Two-electron density-matrix bounds for doublet NiCH₂⁺, (5e, 4o)

The model geometry, chosen for the doublet, is planar C2v, with these bond lengths in Å: Ni–C 1.76; each C–H 1.11. Angle: H1–C–H2 114°. H is the Coulomb Hamiltonian of 5 electrons in the 4 natural orbitals of a ²A₁ CASSCF/cc-pVDZ solution, with 15 inner orbitals (7 a₁, 1 a₂, 3 b₁, 4 b₂) kept full. This finite model is defined by its integrals in double precision, and its lower bounds say nothing about the continuum.

Orbitals (C2v labels; main atomic weights; outer means beyond the valence shells):
1 (a₁): on C; C 2p 62%, C 2s 25%
2 (a₁), 3 (a₁): Ni 3d
4 (a₁): partly outer Ni d

The determinant Φ with occupations |2210⟩ and unpaired spins up lies at −1545.5257 hartree. E is H's lowest doublet eigenvalue, in millihartree (mEh) from there, and −E will be called the correlation energy. How closely does each positivity condition bound E, and what does it forbid?

Energy bounds are rounded outwards (lower ones down, upper ones up). The gaps and percentages that follow come from the printed numbers, and are rounded up where marked ≤ and down where marked ≥.

⟨H⟩ is linear in the one- and two-electron density matrices (the moments), so its minimum under conditions that every state obeys is a lower bound, here certified in interval arithmetic. The minimizing moments are called the optimum. With annihilators a, occupations n = a†a and their total N, ⟨B†B⟩ ≥ 0 for any linear combination B of monomials aa (D), a†a† (Q) or a†a (G). For aaa (T1), the three-electron terms cancel in ⟨B†B + BB†⟩ ≥ 0. With S_z = S = 1/2, the sum rules are ⟨X(N↑ − 3)⟩ = ⟨X(N↓ − 2)⟩ = ⟨XS₊⟩ = 0 for X = 1 or a†a. They fix 3 ↑↑, 6 ↑↓ and 1 ↓↓ electron pairs, and 0, 2 and 1 hole pairs. The 198 distinct moments fill blocks of these sizes.
operators | A₁
D, Q, ΔS_z = 0 | 16
D, Q, ΔS_z = ±1 | 6
G, ΔS_z = 0 | 32
G, ΔS_z = ±1 | 16
T1, ΔS_z = ±1/2 | 24
T1, ΔS_z = ±3/2 | 4

H couples Φ by V = 167 mEh to a function with occupations |2012⟩ that lies Δ = 1675 above it, so those two alone reach about Δ/2 − √(V² + Δ²/4) = −16. Full CI (20 ²A₁ functions) gives a state Ψ with the leading weights |2210⟩ 0.988, |2012⟩ 0.0096, |2111⟩ 0.0013, |1121⟩ 0.00052, |0212⟩ 0.00049 and occupations 1.998, 1.979, 1.001, 0.022. Ψ proves E ≤ −19.2325 and is numerically exact, so a lower bound's gap to that is its own slack. Among cheaper upper bounds, CISD (18 functions) gives −19.2243, with excitations counted by orbital occupations.

In the ladder, Pauli caps each spin orbital at one electron. An eigenvalue is the least value of a condition's mean square over B with coefficients of norm 1, and the last column has those below −10⁻⁵ of the next two conditions, at each optimum.
conditions | E ≥ | gap | gap over −E | seconds | eigenvalues
D | −1570 | 1550.7675 | 8063% | 0.02 | Q −1.5, G −3.8
D+Pauli | −1061 | 1041.7675 | 5417% | 0.02 | Q −1.0, G −2.3
DQ | −30.86 | 11.6275 | 60% | 0.03 | G −0.048, T1 −0.049
DG | −20.262 | 1.0295 | 5.4% | 0.05 | Q −0.0047, T1 −0.0043
DQG | −19.2523 | 0.0198 | 0.10% | 0.07 | T1 −0.00012
DQG+T1 | −19.2326 | 0.0001 | ≤ 0.00052% | 0.08 | –

D alone lets orbital 1 [on C] hold 2.45 electrons, and Pauli closes 33% of the D gap.

The D+Pauli optimum violates Q, for example on orbital 1 [on C]. For B = a†₁↑a†₁↓, B†B = (1−n₁↑)(1−n₁↓) = 1 − n₁↑ − n₁↓ + n₁↑n₁↓ has the mean 0.001 in Ψ, but −0.957 in that optimum. In all, Q closes 99% of the D+Pauli gap. Imposing this inequality alone gives E ≥ −552, or 49% of the gain from Q.

The DQ optimum violates G, for example on orbitals 1 [on C], 2, 3 [Ni 3d] and 4 [partly outer Ni d]. Take B₁ = a†₄↑a₂↑, B₂ = a†₃↓a₁↓ and B₃ = a†₂↓a₄↓.
rounded mean of | Ψ | DQ
B₁†B₁ = n₂↑(1−n₄↑) = n₂↑ − n₂↑n₄↑ | 0.989 | 0.979
B₂†B₂ = n₁↓(1−n₃↓) = n₁↓ − n₁↓n₃↓ | 0.998 | 0.958
B₃†B₃ = (1−n₂↓)n₄↓ = n₄↓ − n₂↓n₄↓ | 0.010 | 0.018
B₁†B₂ = a†₂↑a₄↑a†₃↓a₁↓ = −a†₂↑a†₃↓a₄↑a₁↓ | −0.002 | 0.000
B₁†B₃ = a†₂↑a₄↑a†₂↓a₄↓ = a†₂↑a†₂↓a₄↓a₄↑ | −0.097 | −0.136
B₂†B₃ = a†₁↓a₃↓a†₂↓a₄↓ = a†₁↓a†₂↓a₄↓a₃↓ | 0.018 | 0.130
For B = B₁ − B₂ + 6B₃, the last column gives ⟨B†B⟩ = 0.979 + 0.958 + 36×0.018 − 2×0.000 − 12×0.136 − 12×0.130 = −0.607, against 0.971 in Ψ. In all, G closes 99.8% of the DQ gap. Imposing this 3×3 block alone gives E ≥ −25.28, or 48% of the gain from G.

The DG optimum violates Q, for example on orbitals 1 [on C], 2 [Ni 3d] and 4 [partly outer Ni d]. Take B₁ = a†₄↑a†₄↓, B₂ = a†₂↑a†₂↓ and B₃ = a†₁↑a†₁↓.
rounded mean of | Ψ | DG
B₁†B₁ = (1−n₄↑)(1−n₄↓) = 1 − n₄↑ − n₄↓ + n₄↑n₄↓ | 0.9881 | 0.9868
B₂†B₂ = (1−n₂↑)(1−n₂↓) = 1 − n₂↑ − n₂↓ + n₂↑n₂↓ | 0.0096 | 0.0087
B₃†B₃ = (1−n₁↑)(1−n₁↓) = 1 − n₁↑ − n₁↓ + n₁↑n₁↓ | 0.0005 | −0.0001
B₁†B₂ = a₄↓a₄↑a†₂↑a†₂↓ = a†₂↑a†₂↓a₄↓a₄↑ | −0.0972 | −0.0979
B₁†B₃ = a₄↓a₄↑a†₁↑a†₁↓ = a†₁↑a†₁↓a₄↓a₄↑ | −0.0220 | −0.0351
B₂†B₃ = a₂↓a₂↑a†₁↑a†₁↓ = a†₁↑a†₁↓a₂↓a₂↑ | 0.0021 | 0.0001
The last column's −0.0001 for B₃ is already impossible, and the cross terms make it worse. For B = B₁ + 6B₂ + 6B₃, ⟨B†B⟩ = 0.9868 + 36×0.0087 − 36×0.0001 − 12×0.0979 − 12×0.0351 + 72×0.0001 = −0.2924, against 0.0725 in Ψ. In all, Q closes 98% of the DG gap. Imposing this 3×3 block alone gives E ≥ −19.4299, or 82% of the gain from Q. All of Q on these 3 orbitals gives E ≥ −19.3424, or 91% of that gain.

The DQG optimum violates T1, for example on orbitals 1 [on C], 2, 3 [Ni 3d] and 4 [partly outer Ni d]. Take B₁ = a₂↓a₂↑a₁↓, B₂ = a₄↓a₄↑a₁↓ and B₃ = a₄↑a₃↓a₁↓ (braces are anticommutators).
rounded mean of | Ψ | DQG
{B₁†, B₁} = n₁↓n₂↑n₂↓ + (1−n₁↓)(1−n₂↑)(1−n₂↓) = 1 − n₁↓ − n₂↑ − n₂↓ + n₁↓n₂↑ + n₁↓n₂↓ + n₂↑n₂↓ | 0.98807 | 0.98805
{B₂†, B₂} = n₁↓n₄↑n₄↓ + (1−n₁↓)(1−n₄↑)(1−n₄↓) | 0.00960 | 0.00958
{B₃†, B₃} = n₁↓n₃↓n₄↑ + (1−n₁↓)(1−n₃↓)(1−n₄↑) | 0.00091 | 0.00089
{B₁†, B₂} = [n₁↓ + (1−n₁↓)]a†₂↑a†₂↓a₄↓a₄↑ = a†₂↑a†₂↓a₄↓a₄↑ | −0.09721 | −0.09729
{B₁†, B₃} = [n₁↓ + (1−n₁↓)]a†₂↑a†₂↓a₄↑a₃↓ = a†₂↑a†₂↓a₄↑a₃↓ | 0.00453 | 0.00457
{B₂†, B₃} = −[n₁↓n₄↑ − (1−n₁↓)(1−n₄↑)]a†₄↓a₃↓ = (1 − n₁↓ − n₄↑)a†₄↓a₃↓ | −0.00027 | −0.00027
For B = B₁ + 10B₂ − 2B₃, the last column gives ⟨B†B + BB†⟩ = 0.98805 + 100×0.00958 + 4×0.00089 − 20×0.09729 − 4×0.00457 + 40×0.00027 = −0.00367, against 0.00019 in Ψ. In all, T1 closes 99.5% of the DQG gap. Imposing this 3×3 block alone gives E ≥ −19.2504, or 9.6% of the gain from T1.

The optima's moments, here and above, are uncertified. In this selection, n with no arrow counts both spins.
rounded mean of | Ψ | DQG+T1 | DQG | DQ
n₁ | 1.998 | 1.998 | 1.998 | 1.971
n₂ | 1.979 | 1.979 | 1.979 | 1.950
n₃ | 1.001 | 1.001 | 1.001 | 1.041
n₄ | 0.022 | 0.022 | 0.022 | 0.039
a†₄↑a†₄↓a₂↓a₂↑ | −0.097 | −0.097 | −0.097 | −0.136
a†₄↑a†₄↓a₁↓a₁↑ | −0.022 | −0.022 | −0.022 | −0.035

So −19.2326 ≤ E ≤ −19.2325. CISD provably holds at least 19.2243/19.2523 ≥ 99.8% of the correlation energy by DQG, and 19.2243/19.2326 ≥ 99.9% by DQG+T1.